One electron on the bare nuclei of C₃H₂Cl₂ (SMILES C#CC(Cl)Cl)

The 7 nuclei of C₃H₂Cl₂ are fixed by this idealized Z-matrix, in bohr and degrees:
C1
C2 C1 2.25
C3 C2 2.75 C1 180
Cl4 C3 3.35 C2 109
Cl5 C3 3.35 C2 109 Cl4 −120
H6 C1 2 C2 180
H7 C3 2.05 C2 112 Cl4 120
One nonrelativistic electron in ℝ³ has H = −½Δ − Σ Zᵢ/rᵢ in atomic units. We enclose the deepest levels of this ion, C₃H₂Cl₂⁵³⁺.

Bounds are rounded outwards (lower ones down, upper ones up). Percentages come from the printed numbers.

Near a nucleus Z, the other 6 attract by Φ + U₁ + U₂ + …, where the multipole Uₗ has the angular mean square (Mₗrˡ)²/(2l+1), so M₁ is the field. Its 1s level should be near e = −Z²/2 − Φ. Distances are shown rounded, but all sums use them unrounded.
Cl4 and Cl5: Φ = 6/6.87 + 6/4.98 + 6/3.35 + 17/5.49 + 1/8.69 + 1/4.45 ≈ 7.309, so e ≈ −151.809. The fields at Cl4, 0.56 from Cl5, 0.53 from C3, 0.24 from C2, 0.13 from C1 and 2 more, combine to M₁ = 1.38; M₂ = 0.264 and M₃ = 0.056.

Cutting space into disjoint balls and their exterior, with Neumann conditions, lowers every level. For a nucleus alone in a ball of radius d, the slopes of hydrogen's regular s and p solutions at Zd give floors, in units of Z²: Cl (d = 0.9) has its first two levels above −0.501×289 and −0.126×289; C (d = 0.7) has no level under −0.522×36; H (d = 0.6) has no level under −2.557. In Cl4's ball the others attract by at most Σ Z/(distance − 0.9) ≈ 6/5.97 + 6/4.08 + 6/2.45 + 17/4.59 + 1/7.79 + 1/3.55, which rounds up to 9.1. The exterior's potential is harmonic, so it is lowest on some ball's surface. For each ball, here are that attraction, the floors under its first two levels, and the floor under the potential on its surface.
ball | others | first | second | surface
C1 | 11.8 | −30.6 | – | −20.4
C2 | 15.4 | −34.2 | – | −24.0
C3 | 18.1 | −36.9 | – | −26.7
Cl4, Cl5 | 9.1 | −153.9 | −45.6 | −28.0
H7 (the worst H) | 16.0 | −18.6 | – | −17.7
So at most 2 levels lie under ρ = −45.6, set by Cl4's second level, and the ground energy is at least −153.9, against −1458 for the united atom. The balls tried give no ρ a full hartree above the 1s levels of C, so those aren't enclosed.

With that count, Temple's lower bound lies about σ²/(−45.6 − e) under the energy of a trial function with variance σ². A plain 1s has σ² ≈ M₁²/Z² + 9M₂²/2Z⁴ + 45M₃²/Z⁶. The factor 1 + Σ Uₗ(1/(lZ²) + r/((l+1)Z)), over l ≤ L, cancels those multipoles and gains about 9M₁²/4Z⁴ + 15M₂²/2Z⁶ + 525M₃²/8Z⁸.
Cl4 and Cl5: σ² ≈ 1.38²/289 + 0.264²/18560 + 0.056²/536390 ≈ 0.0066, and with every remainder bounded it is at most 0.0066, costing 0.0066/106 = 6.2×10⁻⁵. Polarizing gains 5.1×10⁻⁵ + 2.2×10⁻⁸ + 3.0×10⁻¹¹, and leaves σ² ≤ 4.2×10⁻⁶, 2.6×10⁻⁸, 1.9×10⁻⁸ for L = 1, 2, 3.

Lehmann's method treats the 2 functions together: if (H−λ)(H−ρ) is negative on the span of m of them, m levels lie between λ and ρ. Terms between sites are bounded by Cauchy–Schwarz. This and Ritz's upper bounds take 0.2 s of interval arithmetic. The table has each level's enclosure without polarization, its widths before rounding as L grows, and the best enclosure.
level | near | L=0 | widths at L=1, 2, 3 | best | width/Φ
1 | Cl4/Cl5 | [−151.808977, −151.808914] | 4×10⁻⁸, 2×10⁻¹⁰, 2×10⁻¹⁰ | [−151.808965871, −151.808965870] | 1×10⁻⁸%
2 | Cl4/Cl5 | [−151.808977, −151.808914] | 4×10⁻⁸, 2×10⁻¹⁰, 2×10⁻¹⁰ | [−151.808965871, −151.808965870] | 1×10⁻⁸%

Cl4 and Cl5, 5.49 apart, have an element of H − e of at most 6×10⁻¹⁷ between their functions. Levels 1 and 2 aren't resolved, and differ by at most 1.0×10⁻⁹. The balls' −153.9 was 1.4% too low.